The first gap of a non-separable three-dimensional optical lattice, without searching the zone

An atom in the infinite continuum has H = −(∂x² + ∂y² + 0.75∂z²) + V, of period 2π in each coordinate, with

V = −2.5 C₁ − 2.5 C₂ − 2 C₃ − 0.4 C₄ + 0.2 C₅
C₁ = cos x
C₂ = cos y
C₃ = cos z
C₄ = cos x cos y
C₅ = cos 2y cos z

All quantities are dimensionless, and Eₙ(k) is the nth Bloch level. Bound Δ = min E₂(k) − max E₁(k).

Bounds are rounded outwards (lower ones down, upper ones up). Percentages and bounds on Δ come from the printed numbers.

First compare with separable potentials. For factors in [−1, 1], a product falls short of 1 by at most the sum of their shortfalls, and is at most the mean of their squares. Both bounds are exact at the origin:

−1 + cos x + cos y ≤ C₄ ≤ 1/2 + (1/4) cos 2x + (1/4) cos 2y
−1 + cos 2y + cos z ≤ C₅ ≤ 1/2 + (1/4) cos 4y + (1/4) cos 2z
V ≥ V₋ = −0.4 − 2.5 cos x − 0.1 cos 2x − 2.5 cos y + 0.1 cos 2y − 1.8 cos z
V ≤ V₊ = 0.5 − 2.9 cos x − 2.9 cos y + 0.05 cos 4y − 2 cos z + 0.05 cos 2z

Their bands are sums of one-dimensional bands, whose edges are periodic or antiperiodic levels. Leaving out the constants:

axis | V₋: band 1 starts above | V₋: band 2 starts above | V₊: band 1 ends below
x | −1.488 | 0.500 | −1.761
y | −1.415 | 0.427 | −1.760
z | −1.030 | 0.368 | −1.164

So E₁ ≤ 0.5 − 1.761 − 1.76 − 1.164 = −4.185 and, exciting along z, E₂ ≥ −0.4 − 1.488 − 1.415 + 0.368 = −2.935. That proves Δ ≥ 1.25.

Next put walls at x, y, z = ±π. Every Bloch state is allowed by free (Neumann) walls, and every state within hard (Dirichlet) walls obeys any Bloch condition. So at all k, E₂ is at least the second free level N₂, and E₁ at most the first hard level D₁. The box's states separate by parity. Term by term V ≥ −(2.5×1 + 2.5×1 + 2×1 + 0.4×1 + 0.2×1) = −7.6, and subdividing the cell proves V ≥ v = −7.21.

The factor cosⁿ(x/2) vanishes on the walls, and has ⟨−∂x²⟩ = n²/(8n − 4) and ⟨cos hx⟩ = n!²/[(n − h)!(n + h)!]. The product with n = 4, 4 and 4 has kinetic energy 4/7 + 4/7 + 3/7, and ⟨C₁⟩ = 4/5, ⟨C₂⟩ = 4/5, ⟨C₃⟩ = 4/5, ⟨C₄⟩ = 16/25 and ⟨C₅⟩ = 8/25. So D₁ ≤ −4.220, which with the bound from V₋ gives Δ ≥ 1.285.

N₂ is the least of the second all-even free level and the other parities' lowest ones.

In large bases of sines and cosines, Ritz's method and a Schur complement, with V ≥ −7.21 on the omitted functions, give:

walls | first function | its energy | lowest level | second level
free | 1 | 0 | [−4.270, −4.269] | [−1.737, −1.736]
free | sin(z/2) | 1.1875 | [−2.80957, −2.80956] | –
free | sin(y/2) | 1.5 | [−2.323, −2.322] | –
free | sin(x/2) | 1.5 | [−2.210, −2.209] | –
free | sin(y/2) sin(z/2) | 2.6875 | [−0.793, −0.792] | –
free | sin(x/2) sin(z/2) | 2.6875 | [−0.748, −0.747] | –
free | sin(x/2) sin(y/2) | 2.9 | [−0.349, −0.348] | –
free | sin(x/2) sin(y/2) sin(z/2) | 4.0875 | [1.181, 1.182] | –
hard | cos(x/2) cos(y/2) cos(z/2) | −2.9125 | [−4.26436, −4.26435] | –

So N₂ ≥ −2.80957, from the sin(z/2) level, D₁ ≤ −4.26435, and Δ ≥ 1.45478. Conversely, E₂ ≤ −2.80956 at k = (0, 0, 1/2) and E₁ ≥ −4.26436 at (1/2, 1/2, 1/2), so Δ ≤ 1.45480. Reflected in the walls, a box's states are Bloch states, and here the walls lose nothing within the precision. Smaller bases, with at least one function for each level, fall short of that upper bound on Δ as follows.

kinetic energy up to | free functions | N₂ ≥ | D₁ ≤ | Δ ≥ | relative shortfall | time
1 | 13 | −6.88 | −2.91 | −3.97 | 373% | 44 ms
2.5 | 36 | −5.68 | −3.26 | −2.42 | 266% | 0.1 s
5 | 88 | −3.75 | −4.18 | 0.43 | 70% | 37 ms
10 | 213 | −2.818 | −4.261 | 1.443 | 0.81% | 45 ms
20 | 548 | −2.80957 | −4.26435 | 1.45478 | 0.0014% | 79 ms

Moving one pair of walls to 0 and 2π gives N₂ ≥ −4.268 and D₁ ≤ −2.205 for x; N₂ ≥ −4.268 and D₁ ≤ −2.319 for y; N₂ ≥ −4.268 and D₁ ≤ −2.806 for z. Each of these fails to separate the bands.